Bounds on the magnetization curve of the mixed-spin (3/2, 1) Heisenberg antiferromagnet on the two-sublattice honeycomb lattice

Spins 3/2 (A sites) and 1 (B sites) sit on the infinite honeycomb lattice. Its 2D cell has two sites (A, B), and B(−1,0) is B shifted by (−1,0) cells. Each cell's three bonds are equivalent, with J = 1: A–B, A–B(−1,0), A–B(0,−1).
H = Σ J Sᵢ·Sⱼ − h Σ Sᶻᵢ counts each bond once, with ħ = 1. Bound the ground-state energy per site e at every h ≥ 0, and the field h* at which all spins become polarized.

Decimal bounds and ranges are rounded outwards (lower ends down, upper ends up). Gaps come from the rounded bounds.

Let c be the mean of ⟨S·S⟩ over the bonds, and m that of ⟨Sᶻ⟩, which by site letter is m = (1/2)m(A) + (1/2)m(B). Then e = (3/2)c − hm. A piece with total spin T has Tᶻ ≤ T, so any rising line under its levels, plotted against T, is an operator inequality in Tᶻ. Averaged over the piece's symmetry copies, it holds for these means in any state. S₁, S₂, … are a piece's spins as listed, and a sum of spins shares its letter with its quantum number.

The bond B–A has levels −5/2, −1, 3/2 at T = 1/2, 3/2, 5/2, so c ≥ max[−5/2, (3/2)m(A) + (3/2)m(B) − 13/4, (5/2)m(A) + (5/2)m(B) − 19/4].
(a) On the three-arm star {B, A, A(1,0), A(0,1)}, K = S₂+S₃+S₄ and T = S₁+K give S₁·K = (1/2)T(T+1) − (1/2)K(K+1) − 1. Its lowest level for each T is −5/2, −7/2, −9/2, −11/2, −1, 9/2 at T = 1/2, 3/2, 5/2, 7/2, 9/2, 11/2, and Tᶻ averages to 3m(A) + m(B). So
  3c ≥ max[−11/2, (27/2)m(A) + (9/2)m(B) − 85/4, (33/2)m(A) + (11/2)m(B) − 103/4].

Minimizing e under these, with c ≤ 3/2, |m(A)| ≤ 3/2 and |m(B)| ≤ 1, gives a broken line:
h | optimal c | optimal m(A), m(B) | e ≥
0 to 9/2 | −11/6 | −1/18, 1 | −11/4 − (17/36)h
9/2 to 15/2 | −1 | 1/2, 1 | −3/2 − (3/4)h
above 15/2 | 3/2 | 3/2, 1 | 9/4 − (5/4)h
As e is concave in h, and its slope is at least −5/4, only the corners need proof, each by a positive combination of the inequalities:
  h = 0: e = (3/2)c ≥ −11/4
  h = 9/2: e = (3/4)(2c − 3m(A) − 3m(B)) ≥ −39/8
  h = 15/2: e = (3/4)(2c − 5m(A) − 5m(B)) ≥ −57/8

Trial states give upper bounds. In the cone state the spins have azimuth 0° at A, 180° at B in every cell, and one polar angle θ. So e ≤ −(9/4) sin²θ + (9/4) cos²θ − (5/4)h cos θ, which is least at cos θ = (5/36)h, up to 1.
State 1 has A down and the rest up: c = −3/2 and m = −1/4, so e ≤ −9/4 + (1/4)h.
State 2 has B down and the rest up: c = −3/2 and m = 1/4, so e ≤ −9/4 − (1/4)h.
State 3 has all spins up: c = 3/2 and m = 5/4, so e ≤ 9/4 − (5/4)h.

The pieces are added one at a time below. Gaps are relative to 2.250, the size of the trial energy at h = 0. The last column is what the inequalities allow once e is at most the trial energy, before that is rounded.
h | e ≥ from bonds | with (a) | e ≤ | gap | m over its saturated value
0 | −3.750 | −2.750 | −2.250 (state 1) | 22% | ≤ 0.47
2 | −4.250 | −3.695 | −2.750 (state 2) | 42% | ≤ 0.64
4 | −4.750 | −4.639 | −3.638 (cone) | 44% | 0.17 to 0.80
6 | −6.000 | −6.000 | −5.375 (cone) | 28% | 0.35 to 0.94

Above h = 15/2 the lower bound equals the polarized state's energy, so h* ≤ 15/2 = 7.5. The cone is lower than that state up to h = 36/5. Small tilts εu, with u = −2, 3 on A, B, do better. As Σ(uᵢ − uⱼ)² is 75, they change a cell's energy by ε²/2 times hΣSᵢuᵢ² − ΣJSᵢSⱼ(uᵢ − uⱼ)² = 15h − 225/2, which is negative for h < 15/2. So h* = 15/2 exactly.